Proving the ground-state spin of a seven-site cluster with 10 bonds as a hopping varies

The seven sites have one orbital each, and the 10 bonds are 1–2–…–7, 1–6, 2–7, 3–7 and 5–7. The Hamiltonian is H = −t Σ hᵢⱼ + Σ εᵢnᵢ + U Σ nᵢ↑nᵢ↓, where hᵢⱼ = Σσ (c†ᵢσ cⱼσ + h.c.) hops along a bond. Here t = 1 and U = 8, so energies are in units of t. The site energy εᵢ is −2 on site 7, and 0 elsewhere.

Let H(λ) be this Hamiltonian with the hopping on 2–3 and 5–6 multiplied by λ. E(S) is the finite model's lowest energy with six electrons and total spin S. Which spin is lowest at each point of 0.4 ≤ λ ≤ 1.2?

Lower bounds are rounded down, intervals where the spin is proved are rounded inwards, and those that contain a crossing outwards. Percentages come from the printed intervals.

Values on a grid prove nothing in between, but each E is a minimum of functions linear in λ, and so is concave. It therefore lies above the chord through any two lower bounds, between their points, and below the straight line ⟨H(λ)⟩ of any one trial state, whose slope is that state's hopping energy on the scaled bonds per unit λ. The lower bounds below come from verified Cholesky factorizations (the numbers of multiplets are 490 for S = 0 and 588 for S = 1; 1.0 s in all), and the lines from the lowest state at each point, rounded upwards.

λ | E(0) ≥ | line above E(0) | E(1) ≥ | line above E(1) | other spins ≥
0.4 | −5.8326 | −5.4952 − 0.8431λ | −5.6092 | −5.1516 − 1.1436λ | −5.3729
0.74 | −6.1380 | −5.4325 − 0.9532λ | −6.1161 | −4.8438 − 1.7191λ | −5.5854
0.8 | −6.2277 | −4.8948 − 1.6659λ | −6.2211 | −4.797 − 1.78λ | −5.6267
0.86 | −6.3295 | −4.8456 − 1.7252λ | −6.3296 | −4.7494 − 1.8372λ | −5.6690
0.88 | −6.3642 | −4.8289 − 1.7444λ | −6.3665 | −4.7334 − 1.8556λ | −5.6833
1 | −6.5802 | −4.7257 − 1.8543λ | −6.5956 | −4.6358 − 1.9596λ | −5.7717
1.2 | −6.9678 | −4.5457 − 2.0183λ | −7.0031 | −4.4681 − 2.1124λ | −5.9273

The lines above E(0) from λ = 0.4 and 0.74 meet at λ ≈ 0.5695, at a height of −5.9753. The nearest rival chord, under E(1), is at −5.8619 there and clears both ends too, so S = 0 on that whole interval. Between λ = 0.8 and 0.86, the chord under E(1) minus the line −4.8948 − 1.6659λ above E(0) goes from 0.00642 to −0.002126, which gives S = 0 from 0.8 up to 0.845. The points were chosen one at a time, each near the middle of a long stretch that was still open. Using every interval's chords and the lines from its two ends, they decide this much:

point added | proved | share of the range left open
0.4 and 1.2 | S = 0 on (0.4, 0.648); S = 1 on (1.15, 1.2) | 63%
1 | S = 0 on (0.4, 0.678); S = 1 on (0.979, 1.2) | 38%
0.8 | S = 0 on (0.4, 0.725) and (0.753, 0.831); S = 1 on (0.923, 1.2) | 15%
0.88 | S = 0 on (0.4, 0.725) and (0.753, 0.845); S = 1 on (0.866, 1.2) | 6.1%
0.74 | S = 0 on (0.4, 0.845); S = 1 on (0.866, 1.2) | 2.6%
0.86 | S = 0 on (0.4, 0.856); S = 1 on (0.862, 1.2) | 0.75%

The singlet and the triplet cross somewhere in 0.856 ≤ λ ≤ 0.862. At λ = 0.86 their lines' slopes are −1.7252 and −1.8372, so raising λ favours the triplet.